Bounds on the magnetization curve of the spin-1 Heisenberg antiferromagnet on a modulated body-centred cubic lattice, J = (2/3, 3/4, 1, 1/2)

Spins 1 sit on an infinite body-centred cubic lattice with a periodic pattern of couplings. Its 3D cell has six sites (A1 to A3, B1 to B3), and B1(0,1,0) is B1 shifted by (0,1,0) cells. Each cell's 24 bonds form four symmetry classes:
class 1, J₁ = 2/3: A1–B1(0,1,0), A1–B2, A2–B2(−1,−1,0), A2–B3, A3–B1, A3–B3(1,0,1) (making chains)
class 2, J₂ = 3/4: A1–B3, A1–B3(0,0,1), A2–B1, A2–B1(0,0,−1), A3–B2, A3–B2(0,0,1) (making chains)
class 3, J₃ = 1: A1–B1(−1,0,0), A1–B2(−1,−1,0), A2–B2(0,−1,0), A2–B3(1,0,0), A3–B1(0,1,0), A3–B3(1,1,1) (making chains)
class 4, J₄ = 1/2: A1–B1, A1–B2(−1,0,0), A2–B2, A2–B3(0,−1,0), A3–B1(1,1,0), A3–B3(0,0,1) (making chains)
H = Σ J Sᵢ·Sⱼ − h Σ Sᶻᵢ counts each bond once, with ħ = 1. Bound the ground-state energy per site e at every h ≥ 0, and the field h* at which all spins become polarized.

Decimal bounds and ranges are rounded outwards (lower ends down, upper ends up). Gaps and the trial energy's size come from the rounded bounds.

Let c₁, c₂, c₃, c₄ be the mean of ⟨S·S⟩ over each class, and m that of ⟨Sᶻ⟩, which by site letter is m = (1/2)m(A) + (1/2)m(B). Then e = (2/3)c₁ + (3/4)c₂ + c₃ + (1/2)c₄ − hm. A piece with total spin T has Tᶻ ≤ T, so any rising line under its levels, plotted against T, is an operator inequality in Tᶻ. Averaged over the piece's symmetry copies, it holds for these means in any state. S₁, S₂, … are a piece's spins as listed, and a sum of spins shares its letter with its quantum number.

The bond A1–B1(0,1,0) has levels −2, −1, 1 at T = 0, 1, 2, so c₁ ≥ max[−2, m(A) + m(B) − 2, 2m(A) + 2m(B) − 3].
The bond A1–B3 likewise gives c₂ ≥ max[−2, m(A) + m(B) − 2, 2m(A) + 2m(B) − 3].
The bond A1–B1(−1,0,0) likewise gives c₃ ≥ max[−2, m(A) + m(B) − 2, 2m(A) + 2m(B) − 3].
The bond A1–B1 likewise gives c₄ ≥ max[−2, m(A) + m(B) − 2, 2m(A) + 2m(B) − 3].
(a) On the square {A1, A2, B1, B2(−1,−1,0)} (opposite corners first), K = S₁+S₂, L = S₃+S₄ and T = K+L give K·L = (1/2)T(T+1) − (1/2)L(L+1) − (1/2)K(K+1). Its lowest level for each T is −6, −5, −3, 0, 4 at T = 0, 1, 2, 3, 4, and Tᶻ averages to 2m(A) + 2m(B). So
  c₁ + c₂ + c₃ + c₄ ≥ max[−6, 2m(A) + 2m(B) − 6, 4m(A) + 4m(B) − 7, 6m(A) + 6m(B) − 9, 8m(A) + 8m(B) − 12].
(b) On the eight-arm star {A1, B1, B2, B3, B1(−1,0,0), B1(0,1,0), B2(−1,0,0), B3(0,0,1), B2(−1,−1,0)}, K = S₂+…+S₉ and T = S₁+K give S₁·K = (1/2)T(T+1) − (1/2)K(K+1) − 1. Its lowest level for each T is −2, −3, −4, −5, −6, −7, −8, −9, −1, 8 at T = 0, 1, 2, 3, 4, 5, 6, 7, 8, 9, and Tᶻ averages to m(A) + 8m(B). So
  2c₁ + 2c₂ + 2c₃ + 2c₄ ≥ max[−9, 8m(A) + 64m(B) − 65, 9m(A) + 72m(B) − 73].
(c) The square {A1, A2(−1,0,0), B3, B2(−1,−1,0)} (opposite corners first) has the levels of (a), and Tᶻ averages to 2m(A) + 2m(B). So
  c₂ + 3c₃ ≥ max[−6, 2m(A) + 2m(B) − 6, 4m(A) + 4m(B) − 7, 6m(A) + 6m(B) − 9, 8m(A) + 8m(B) − 12].
(d) The square {A1, A2, B3, B2(−1,−1,0)} (opposite corners first) has the levels of (a), and Tᶻ averages to 2m(A) + 2m(B). So
  2c₁ + c₂ + c₃ ≥ max[−6, 2m(A) + 2m(B) − 6, 4m(A) + 4m(B) − 7, 6m(A) + 6m(B) − 9, 8m(A) + 8m(B) − 12].

Minimizing e under these, with c₁ ≤ 1, c₂ ≤ 1, c₃ ≤ 1, c₄ ≤ 1, |m(A)| ≤ 1 and |m(B)| ≤ 1, gives a broken line:
h | optimal c₁, c₂, c₃, c₄ | optimal m(A), m(B) | e ≥
0 to 17/18 | −4/3, −2, −4/3, 1/6 | −1, 1 | −131/36
17/18 to 11/6 | −7/6, −3/2, −7/6, −2/3 | −3/7, 13/14 | −245/72 − (1/4)h
11/6 to 35/6 | −25/24, −11/8, −25/24, −25/24 | −2/7, 51/56 | −947/288 − (5/16)h
35/6 to 79/9 | −2/3, −1, −2/3, −2/3 | 5/56, 51/56 | −79/36 − (1/2)h
79/9 to 35/3 | 0, 0, 0, 0 | 5/9, 17/18 | −(3/4)h
above 35/3 | 1, 1, 1, 1 | 1, 1 | 35/12 − h
As e is concave in h, and its slope is at least −1, only the corners need proof, each by a positive combination of the inequalities. For example:
  h = 0: e = (1/36)c₂ + (1/2)(c₁ + c₂ + c₃ + c₄) + (5/36)(c₂ + 3c₃) + (1/12)(2c₁ + c₂ + c₃) ≥ −1/18 − 9/4 − 5/6 − 1/2 = −131/36
  h = 35/6: e = (1/36)(c₂ − m(A) − m(B)) + (1/2)(c₁ + c₂ + c₃ + c₄ − 4m(A) − 4m(B)) + (5/36)(c₂ + 3c₃ − 4m(A) − 4m(B)) + (1/12)(2c₁ + c₂ + c₃ − 4m(A) − 4m(B)) ≥ −1/18 − 7/2 − 35/36 − 7/12 = −46/9
  h = 35/3: e = (2/3)(c₁ − 2m(A) − 2m(B)) + (3/4)(c₂ − 2m(A) − 2m(B)) + (c₃ − 2m(A) − 2m(B)) + (1/2)(c₄ − 2m(A) − 2m(B)) ≥ −2 − 9/4 − 3 − 3/2 = −35/4

Trial states give upper bounds. In the cone state the spins have azimuth 0° at A1, 0° at A2, 0° at A3, 180° at B1, 180° at B2, 180° at B3 in every cell, and one polar angle θ. So e ≤ −(35/12) sin²θ + (35/12) cos²θ − h cos θ, which is least at cos θ = (3/35)h, up to 1.
State 1 has A1, A2 and A3 down and the rest up: c₁ = −1, c₂ = −1, c₃ = −1, c₄ = −1 and m = 0, so e ≤ −35/12.
State 2 has all spins up: c₁ = 1, c₂ = 1, c₃ = 1, c₄ = 1 and m = 1, so e ≤ 35/12 − h.

The pieces are added one at a time below. Gaps are relative to 2.916, the size of the trial energy at h = 0. The last column is what the inequalities allow once e is at most the trial energy, before that is rounded.
h | e ≥ from bonds | with (a) | with (b) | with (c) | with (d) | e ≤ | gap | m over its saturated value
0 | −5.834 | −4.834 | −4.000 | −3.750 | −3.639 | −2.916 (state 1) | 25% | ≤ 0.38
2 | −5.834 | −4.834 | −4.136 | −3.969 | −3.914 | −3.088 (cone) | 28% | ≤ 0.52
4 | −5.834 | −4.875 | −4.761 | −4.594 | −4.539 | −3.602 (cone) | 32% | ≤ 0.63
6 | −5.917 | −5.417 | −5.417 | −5.250 | −5.195 | −4.459 (cone) | 25% | 0.16 to 0.76
8 | −6.917 | −6.417 | −6.417 | −6.250 | −6.195 | −5.659 (cone) | 18% | 0.29 to 0.85
10 | −7.917 | −7.500 | −7.500 | −7.500 | −7.500 | −7.202 (cone) | 10% | 0.50 to 0.93

Above h = 35/3 the lower bound equals the polarized state's energy, so h* ≤ 35/3 < 11.667. The cone is lower than that state up to h = 35/3. So h* = 35/3 exactly.